Building the Kantorovich potential of three dipoles on 10 sites of a square lattice

A finite lattice model has three dipoles, at most one per site. The sites are A (0,0), B (1,0), C (2,0), D (3,0), E (1,1), F (2,1), G (3,1), H (1,2), J (2,2), K (3,2):

  A B C D
    E F G
    H J K

The dipolar pair energy 216/r³ is rounded to w = 216, 76, 27, 19, 10, 8, 7, 5 at squared distances r² = 1, 2, 4, 5, 8, 9, 10, 13. The mean occupations are ρ = A 0.2, B 0.2, C 0.1, D 0.1, E 0.3, F 0.3, G 0.2, H 0.7, J 0.5, K 0.4. A plan is a mixture of configurations (lists of occupied sites) with these means, and V is the least mean repulsion of any plan. No quantum state with these occupations has less.

The pair energies are
    B   C   D   E   F   G   H   J   K
A 216  27   8  76  19   7  19  10   5
B     216  27 216  76  19  27  19  10
C         216  76 216  76  19  27  19
D              19  76 216  10  19  27
E                 216  27 216  76  19
F                     216  76 216  76
G                          19  76 216
H                             216  27
J                                 216

Given any potential u on the sites, call a configuration's repulsion minus its sum of u its net energy. If c is the lowest of the 120 net energies, averaging gives V ≥ c + Σ u_i ρ_i. Start from the Hartree potential Σ_{j≠i} w_ij ρ_j, rounded: u = A 97, B 191, C 207, D 128, E 335, F 348, G 245, H 222, J 351, K 206. The lowest is EGJ, with c = 179 − 335 − 245 − 351 = −752, so V ≥ −752 + 758.3 = 6.3.

If every lowest configuration has at most k dipoles in a set S, but ρ(S) > k, raising u on S by δ gains δ(ρ(S) − k), until a fuller configuration ties. Each step scans many sets for an S with a large gain. It lists the configurations that are lowest, then one that ties with them soonest and its present net energy.
1. S = H has ρ = 0.7 but gets none from EGJ. FHK has 1 there, at 179 − 348 − 222 − 206 = −597, so δ = 155. Now u = (97, 191, 207, 128, 335, 348, 245, 377, 351, 206), c = −752, V ≥ 114.8.
2. S = ADHJ has ρ = 1.5 but gets 1 from EGJ, FHK. AFH has 2 there, at 114 − 97 − 348 − 377 = −708, so δ = 44. Now u = (141, 191, 207, 172, 335, 348, 245, 421, 395, 206), c = −796, V ≥ 136.8.
3. S = ABJK has ρ = 1.3 but gets 1 from AFH, EGJ, FHK. BHK has 2 there, at 64 − 191 − 421 − 206 = −754, so δ = 42. Now u = (183, 233, 207, 172, 335, 348, 245, 421, 437, 248), c = −838, V ≥ 149.4.
4. S = ACJK has ρ = 1.2 but gets 1 from AFH, BHK, EGJ, FHK. CHK has 2 there, at 65 − 207 − 421 − 248 = −811, so δ = 27. Now u = (210, 233, 234, 172, 335, 348, 245, 421, 464, 275), c = −865, V ≥ 154.8.
5. S = DHJ has ρ = 1.3 but gets 1 from AFH, BHK, CHK, EGJ, FHK. CHJ has 2 there, at 262 − 234 − 421 − 464 = −857, so δ = 8. Now u = (210, 233, 234, 180, 335, 348, 245, 429, 472, 275), c = −873, V ≥ 157.2.
6. S = AJK has ρ = 1.1 but gets 1 from AFH, BHK, CHJ, CHK, DEJ, EGJ, FHK. AHJ has 2 there, at 245 − 210 − 429 − 472 = −866, so δ = 7. Now u = (217, 233, 234, 180, 335, 348, 245, 429, 479, 282), c = −880, V ≥ 157.9.

The lowest configurations can now be mixed into ρ, and such a plan attains the bound:
probability | configuration | repulsion | sum of u
0.2 | BHK | 27 + 10 + 27 = 64 | 944
0.2 | EGJ | 27 + 76 + 76 = 179 | 1059
0.2 | FHK | 76 + 76 + 27 = 179 | 1059
0.1 | AFH | 19 + 19 + 76 = 114 | 994
0.1 | AHJ | 19 + 10 + 216 = 245 | 1125
0.1 | CHJ | 19 + 27 + 216 = 262 | 1142
0.1 | DEJ | 19 + 19 + 76 = 114 | 994
Hence V = 0.2·64 + 0.2·179 + 0.2·179 + 0.1·114 + 0.1·245 + 0.1·262 + 0.1·114 = 157.9, which is 221.32 below the mean field, Σ_{i<j} w_ij ρ_i ρ_j = 379.22. Relative to that 221.32, the gap was 68% initially, 19% after step 1, 3.8% after step 3 and 0.32% after step 5.

Since c doesn't depend on ρ, the same u is a tangent bound for every other density:
charge moved | tangent bound | exact | an optimal plan
0.1 from G to J | 157.9 + 0.1·234 = 181.3 | 182.5 | 0.3 FHK + 0.1 AEJ + 0.1 AHJ + 0.1 BHJ + 0.1 BHK + 0.1 CHJ + 0.1 DEJ + 0.1 EGJ
0.2 from F to A | 157.9 − 0.2·131 = 131.7 | 132 | 0.2 AHJ + 0.2 BHK + 0.2 EGJ + 0.1 AFH + 0.1 AHK + 0.1 CHK + 0.1 DEJ
0.3 from K to C | 157.9 − 0.3·48 = 143.5 | 153.3 | 0.2 AFH + 0.2 CHJ + 0.1 BFH + 0.1 BGH + 0.1 CEJ + 0.1 CHK + 0.1 DEJ + 0.1 EGJ
0.6 from H to A | 157.9 − 0.6·212 = 30.7 | 100.4 | 0.3 AFK + 0.2 AEJ + 0.1 ACJ + 0.1 ADJ + 0.1 AEK + 0.1 BGH + 0.1 BGJ